A self-gravitating Bose mixture of 3 + 8 particles with masses 1 and 2

In the 3D continuum (ħ = 1), 3 bosons A of mass 1 and 8 bosons B of mass 2 attract through −g/r, with g = 1 for AA, 4 for BB and 2 for AB. Bound the lowest energy E at zero total momentum.

Final and intermediate bounds are rounded outwards (lower ones down, upper ones up). Gaps come from the printed bounds.

1. Sharing the kinetic energy. Give like pairs k = (pᵢ − pⱼ)/2, and unlike ones, with i in A, k = xpᵢ − ypⱼ, where x + y = 1. Each k is conjugate to its pair's separation, so if the kinetic energy is Σ ak², H is a sum of hydrogen atoms, each at least −g²/(4a). Let S and S′ be each species' sum of p², and ±Q its total momentum. Then Σ k² is (3S − Q²)/4 over AA, (8S′ − Q²)/4 over BB, and 8x²S + 3y²S′ + 2xyQ² over AB. Matching the kinetic energy fixes the three a. The best x below comes from a scan.
x = 1/2: (30/121)(3S − Q²)/4 + (8/121)(8S′ − Q²)/4 + (19/121)(2S + 3S′/4 + Q²/2) = S/2 + S′/4,
so E ≥ −(3·1²/(30/121) + 28·4²/(8/121) + 24·2²/(19/121))/4 ≥ −1850.
x = 2/3: (2/19)(3S − Q²)/4 + (2/19)(8S′ − Q²)/4 + (9/76)(32S/9 + S′/3 + 4Q²/9) = S/2 + S′/4,
so E ≥ −(3·1²/(2/19) + 28·4²/(2/19) + 24·2²/(9/76))/4 = −30571/24 ≥ −1274.
x = 3/4: (10/243)(3S − Q²)/4 + (28/243)(8S′ − Q²)/4 + (76/729)(9S/2 + 3S′/16 + 3Q²/8) = S/2 + S′/4,
so E ≥ −(3·1²/(10/243) + 28·4²/(28/243) + 24·2²/(76/729))/4 ≥ −1221.

2. Local energy. For ψ > 0, E is at least the least Hψ/ψ (Barta). Take a product of e^(−cr) over pairs, with c = μg and μ the reduced mass. Every 1/r cancels, each pair leaves −c²/(2μ), and each angle leaves −w cos θ, with w the product of the corner's two c over its mass. Maximize each triangle's three angles together. With unit vectors eᵢ along the opposite sides, taken round the triangle, Σ wᵢ cos θᵢ = w₁w₂w₃(Σ 1/wᵢ² − |Σ eᵢ/wᵢ|²)/2. Drop the square, unless one 1/w outweighs the other two: then the maximum is on a line, the two larger w less the smallest. Here c = 1/2 for AA, 4 for BB and 4/3 for AB, and the pairs leave −3·(1/4) − 28·8 − 24·(4/3) = −1027/4.
One triangle AAA: w = 1/4, 1/4, 1/4 give at most 3·(1/4)/2 = 0.375
24 triangles AAB: w = 2/3, 2/3, 8/9 give at most ((8/9)·(2/3)/(2/3) + (8/9)·(2/3)/(2/3) + (2/3)·(2/3)/(8/9))/2 ≤ 1.139
84 triangles ABB: w = 16/9, 8/3, 8/3 give at most ((8/3)·(8/3)/(16/9) + (8/3)·(16/9)/(8/3) + (8/3)·(16/9)/(8/3))/2 ≤ 3.778
56 triangles BBB: w = 8, 8, 8 give at most 3·8/2 = 12
So E ≥ −1027/4 − 0.375 − 24·1.139 − 84·3.778 − 56·12 ≥ −1274.

3. Product states. Any state bounds E from above, by −V²/(4T) after the best dilation, where V is its attraction and T its kinetic energy less the centre of mass's. N particles of mass m add N(1/m − 1/19)⟨p²⟩/2 to T. Clouds from e^(−ar) and e^(−br) have ⟨1/r₁₂⟩ = ab(a² + 3ab + b²)/(a + b)³, which is 5a/8 at a = b. For e^(−ar²/2) and e^(−br²/2) it's 2√(ab/(π(a + b))). T is 27/19 of an A's ⟨p²⟩ plus 34/19 of a B's.
With A in e^(−r) and B in e^(−2r), T = 27/19 + (34/19)·4 = 163/19 and V = 3·5·1/8 + 112·5·2/8 + 48·2·(1² + 3·2 + 2²)/3³ ≥ 180.98. So E ≤ −180.98²/(4·(163/19)) ≤ −954.
With A in e^(−r²) and B in e^(−7r²/2), T = 1.5·((27/19)·2 + (34/19)·7) = 438/19 and V = (2/√π)(3·√1 + 112·√(7/2) + 48·√(14/9)) ≥ 307.36. So E ≤ −307.36²/(4·(438/19)) ≤ −1024.

Result: −1221 ≤ E ≤ −1024. Relative to the trial state's total binding, 1024, the gaps are 80.7% (shared kinetic energy at x = 1/2), 24.4% (shared kinetic energy at x = 2/3), 19.2% (shared kinetic energy at x = 3/4) and 24.4% (local energy). Alone, each species' energy is at least −N²(N − 1)mg²/16 (Hall–Post), or −9/8 − 896 in all, so mixing gains at least 126.

Second case. 3 bosons A of mass 1 and 8 bosons B of mass 2 attract through −g/r, with g = 1 for AA, 1 for BB and 1 for AB.

1. Sharing the kinetic energy.
x = 1/2: (30/121)(3S − Q²)/4 + (8/121)(8S′ − Q²)/4 + (19/121)(2S + 3S′/4 + Q²/2) = S/2 + S′/4,
so E ≥ −(3·1²/(30/121) + 28·1²/(8/121) + 24·1²/(19/121))/4 = −27951/190 ≥ −147.2.
x = 2/3: (2/19)(3S − Q²)/4 + (2/19)(8S′ − Q²)/4 + (9/76)(32S/9 + S′/3 + 4Q²/9) = S/2 + S′/4,
so E ≥ −(3·1²/(2/19) + 28·1²/(2/19) + 24·1²/(9/76))/4 = −2983/24 ≥ −124.3.
x = 5/8: (334/2401)(3S − Q²)/4 + (236/2401)(8S′ − Q²)/4 + (304/2401)(25S/8 + 27S′/64 + 15Q²/32) = S/2 + S′/4,
so E ≥ −(3·1²/(334/2401) + 28·1²/(236/2401) + 24·1²/(304/2401))/4 ≥ −124.0.

2. Local energy. Here c = 1/2 for AA, 1 for BB and 2/3 for AB, and the pairs leave −3·(1/4) − 28·(1/2) − 24·(1/3) = −91/4.
One triangle AAA: w = 1/4, 1/4, 1/4 give at most 3·(1/4)/2 = 0.375
24 triangles AAB: w = 1/3, 1/3, 2/9 give at most ((1/3)·(1/3)/(2/9) + (1/3)·(2/9)/(1/3) + (1/3)·(2/9)/(1/3))/2 ≤ 0.4723
84 triangles ABB: w = 4/9, 1/3, 1/3 give at most ((4/9)·(1/3)/(1/3) + (4/9)·(1/3)/(1/3) + (1/3)·(1/3)/(4/9))/2 ≤ 0.5695
56 triangles BBB: w = 1/2, 1/2, 1/2 give at most 3·(1/2)/2 = 0.75
So E ≥ −91/4 − 0.375 − 24·0.4723 − 84·0.5695 − 56·0.75 ≥ −124.3.

3. Product states. T is 27/19 of an A's ⟨p²⟩ plus 34/19 of a B's.
With A in e^(−5r) and B in e^(−7r), T = (27/19)·25 + (34/19)·49 = 2341/19 and V = 3·5·5/8 + 28·5·7/8 + 24·5·7·(5² + 3·5·7 + 7²)/12³ ≥ 218.88. So E ≤ −218.88²/(4·(2341/19)) ≤ −97.2.
With A in e^(−5r²/2) and B in e^(−9r²/2), T = 1.5·((27/19)·5 + (34/19)·9) = 1323/38 and V = (2/√π)(3·√(5/2) + 28·√(9/2) + 24·√(45/14)) ≥ 120.92. So E ≤ −120.92²/(4·(1323/38)) ≤ −104.9.

Result: −124.0 ≤ E ≤ −104.9. Relative to the trial state's total binding, 104.9, the gaps are 40.3% (shared kinetic energy at x = 1/2), 18.5% (shared kinetic energy at x = 2/3), 18.2% (shared kinetic energy at x = 5/8) and 18.5% (local energy). Alone, each species' energy is at least −N²(N − 1)mg²/16 (Hall–Post), or −9/8 − 56 in all, so mixing gains at least 47.7.

Third case. 3 bosons A of mass 1 and 8 bosons B of mass 2 attract through −g/r, with g = 1 for AA, 2 for BB and 3 for AB.

1. Sharing the kinetic energy.
x = 1/2: (30/121)(3S − Q²)/4 + (8/121)(8S′ − Q²)/4 + (19/121)(2S + 3S′/4 + Q²/2) = S/2 + S′/4,
so E ≥ −(3·1²/(30/121) + 28·2²/(8/121) + 24·3²/(19/121))/4 ≥ −770.5.
x = 2/3: (2/19)(3S − Q²)/4 + (2/19)(8S′ − Q²)/4 + (9/76)(32S/9 + S′/3 + 4Q²/9) = S/2 + S′/4,
so E ≥ −(3·1²/(2/19) + 28·2²/(2/19) + 24·3²/(9/76))/4 = −5833/8 ≥ −729.2.
x = 0.6: 0.16(3S − Q²)/4 + (7/75)(8S′ − Q²)/4 + (19/144)(2.88S + 0.48S′ + 0.48Q²) = S/2 + S′/4,
so E ≥ −(3·1²/0.16 + 28·2²/(7/75) + 24·3²/(19/144))/4 ≥ −714.0.

2. Local energy. Here c = 1/2 for AA, 2 for BB and 2 for AB, and the pairs leave −3·(1/4) − 28·2 − 24·3 = −515/4.
One triangle AAA: w = 1/4, 1/4, 1/4 give at most 3·(1/4)/2 = 0.375
24 triangles AAB: w = 1, 1, 2 give at most (2·1 + 2·1 + 1/2)/2 = 2.25
84 triangles ABB: w = 4, 2, 2 give at most (4·2/2 + 4·2/2 + 2·2/4)/2 = 4.5
56 triangles BBB: w = 2, 2, 2 give at most 3·2/2 = 3
So E ≥ −515/4 − 0.375 − 24·2.25 − 84·4.5 − 56·3 = −5833/8 ≥ −729.2.

3. Product states. T is 27/19 of an A's ⟨p²⟩ plus 34/19 of a B's.
With A in e^(−7r) and B in e^(−9r), T = (27/19)·49 + (34/19)·81 = 4077/19 and V = 3·5·7/8 + 56·5·9/8 + 72·7·9·(7² + 3·7·9 + 9²)/16³ ≥ 681.39. So E ≤ −681.39²/(4·(4077/19)) ≤ −540.9.
With A in e^(−r²) and B in e^(−3r²/2), T = 1.5·((27/19)·2 + (34/19)·3) = 234/19 and V = (2/√π)(3·√1 + 56·√(3/2) + 72·√1.2) ≥ 169.77. So E ≤ −169.77²/(4·(234/19)) ≤ −585.0.

Result: −714.0 ≤ E ≤ −585.0. Relative to the trial state's total binding, 585.0, the gaps are 31.7% (shared kinetic energy at x = 1/2), 24.6% (shared kinetic energy at x = 2/3), 22.1% (shared kinetic energy at x = 0.6) and 24.6% (local energy). Alone, each species' energy is at least −N²(N − 1)mg²/16 (Hall–Post), or −9/8 − 224 in all, so mixing gains at least 359.8.